A quantum dot of twelve unit cubes in three layers

Layer 1:
· · A ·
· · B ·
C · D ·

Layer 2:
· · · ·
· · E F
G H I ·

Layer 3:
· · · ·
· · J K
· · L ·

Layers are stacked along z, with x to the right and y up the page. Bound the lowest eigenvalue λ of the continuum −∇² in the union of A to L, with ψ = 0 on its surface. Where is the coarse lower bound's slack?

Bounds are rounded outwards (lower ones down, upper ones up). Gaps come from the printed bounds.

Enlarging the dot lowers λ, so the enclosing 4×3×3 box gives λ ≥ π²(1/16 + 1/9 + 1/9) ≥ 2.810. The ball of the same volume 12, with a radius just under 1.4203, lies lower too (Faber–Krahn), so λ ≥ π²/1.4203² ≥ 4.892. Along a wall-to-wall chord of length ℓ, the kinetic energy is at least π²/ℓ² per unit probability. Summed over the axis-parallel chords through a point, 1/ℓ² is 1/9 + 1/9 + 1/4 = 17/36 in I; 1/9 + 1/4 + 1/4 = 11/18 in E and J; 1/9 + 1/9 + 1 = 11/9 in B and D; 1/9 + 1/4 + 1 = 49/36 in G and L; 1/4 + 1/4 + 1 = 3/2 in F and K; 1/9 + 1 + 1 = 19/9 in A and H; and no less in C. So λ ≥ 17π²/36 ≥ 4.660.

A plane section, which costs at least its own lowest level (certified separately), can replace two of the chords. Each cube then pays for its section and for the chord normal to it.

normal | sections and their lower bounds | a cheapest cube | λ ≥
x | ABDEIJL 3.47; CG, FK 12.33; H 19.73 | I: 3.47 + π²/9 | 4.56
y | BEFJK 4.69; CDGHIL 7.94; A 19.73 | B: 4.69 + π²/9 | 5.78
z | EFGHI 8.51; JKL 9.58; ABD 10.96; C 19.73 | E: 8.51 + π²/9 | 9.60

The inscribed 1×2×3 box BDEIJL gives λ ≤ 49π²/36 ≤ 13.44. A better trial state mixes the normalized ground states of three boxes, each extended by zero: u₁ on BDEIJL (1×2×3, level 13.44), u₂ on EFJK (2×1×2, level 14.81) and u₃ on GHI (3×1×1, level 20.84). Where they overlap, (∫uᵢuⱼ, ∫∇uᵢ·∇uⱼ) is (0.291, 1.77) for u₁u₂; (0.153, 0.718) for u₁u₃. These are rounded to the safe side, and ψ = 10u₁ + 7u₂ + u₃ has ∫ψ² ≥ 193.8 and ∫|∇ψ|² ≤ 2352.69, so λ ≤ 12.14.

Hersch's method gives each shared face its own number p, and adds p∫ψ² over that face to the energy on one side and −p∫ψ² on the other, which changes nothing in total. Each cube then separates into intervals with these Robin coefficients at their ends (∞ at walls), and λ is at least the lowest cube's level. The table gives each interval's two coefficients and its ground state, with rounded constants and coordinates measured within the cube, and adds up the exact levels, each rounded down.

cube | x ends: ground state | y | z | level ≥
A | (∞, ∞): sin(πx) | (−3.1, ∞): sinh(3.09(1−y)) | (∞, ∞): sin(πz) | 9.86 − 9.54 + 9.86 = 10.18
B | (∞, ∞): sin(πx) | (0, 3.1): cos(1.20y) | (∞, −1.4): sinh(1.14z) | 9.86 + 1.44 − 1.31 = 9.99
C | (∞, ∞): sin(πx) | (∞, ∞): sin(πy) | (∞, −3.1): sinh(3.09z) | 9.86 + 9.86 − 9.54 = 10.18
D | (∞, ∞): sin(πx) | (∞, 0): sin(πy/2) | (∞, −1.7): sinh(1.55z) | 9.86 + 2.46 − 2.42 = 9.90
E | (∞, 1.9): sin(2.27x) | (0.4, ∞): sin(1.79(1−y)) | (1.4, 0.5): cos(1.23z − 0.85) | 5.14 + 3.20 + 1.52 = 9.86
F | (−1.9, ∞): sinh(1.80(1−x)) | (∞, ∞): sin(πy) | (∞, 0.5): sin(1.84z) | −3.24 + 9.86 + 3.37 = 9.99
G | (∞, −2.5): sinh(2.46x) | (∞, ∞): sin(πy) | (3.1, ∞): sin(2.47(1−z)) | −6.08 + 9.86 + 6.09 = 9.87
H | (2.5, −3.1): cosh(3.10x + 1.1) | (∞, ∞): sin(πy) | (∞, ∞): sin(πz) | −9.62 + 9.86 + 9.86 = 10.10
I | (3.1, ∞): sin(2.47(1−x)) | (∞, −0.4): sin(1.26y) | (1.7, 1.1): cos(1.49z − 0.85) | 6.09 + 1.59 + 2.21 = 9.89
J | (∞, 1.4): sin(2.15x) | (0.9, ∞): sin(1.99(1−y)) | (−0.5, ∞): sin(1.17(1−z)) | 4.61 + 3.97 + 1.35 = 9.93
K | (−1.4, ∞): sinh(1.14(1−x)) | (∞, ∞): sin(πy) | (−0.5, ∞): sin(1.17(1−z)) | −1.31 + 9.86 + 1.35 = 9.90
L | (∞, ∞): sin(πx) | (∞, −0.9): sin(0.542y) | (−1.1, ∞): sinh(0.553(1−z)) | 9.86 + 0.29 − 0.31 = 9.84

Hence λ ≥ 9.84, set by L, which beats the planes' 9.60. Subdividing tightens this. Each row below uses the optimal p on its grid for the lower bound, and Rayleigh–Ritz with piecewise triquadratic functions for the upper one. Graded parts grow as 1:3:5 from both ends.

parts per side | numbers p | functions | lower | upper | gap/upper | time
1 | 14 | 29 | 9.92 | 11.40 | 13% | 10 ms
2 equal | 200 | 459 | 10.33 | 11.20 | 7.8% | 40 ms
4 equal | 1952 | 4823 | 10.69 | 11.10 | 3.7% | 0.3 s
4 graded | 1952 | 4823 | 10.79 | 11.08 | 2.6% | 0.3 s
6 graded | 6984 | 17699 | 10.91 | 11.06 | 1.4% | 1.9 s

With undivided cubes, the best p makes all 12 levels equal, and their Lagrange multipliers act as probabilities. On the best trial state the 12 inequalities have a total slack of 11.06 − 9.92 ≈ 1.1. The shares, uncertified, are:

cube | multiplier | trial probability | slack
E | 33.0% | 35.0% | 40.1%
I | 24.4% | 22.1% | 30.3%
J | 13.7% | 16.6% | 14.3%
L | 6.4% | 6.8% | 2.5%
F | 7.3% | 6.1% | 5.1%
B | 4.6% | 4.5% | 2.4%
K | 4.6% | 4.3% | 1.8%
D | 3.3% | 3.5% | 0.6%
H | 2.5% | 1.0% | 2.7%
the other three together | 0.2% | 0.1% | 0.2%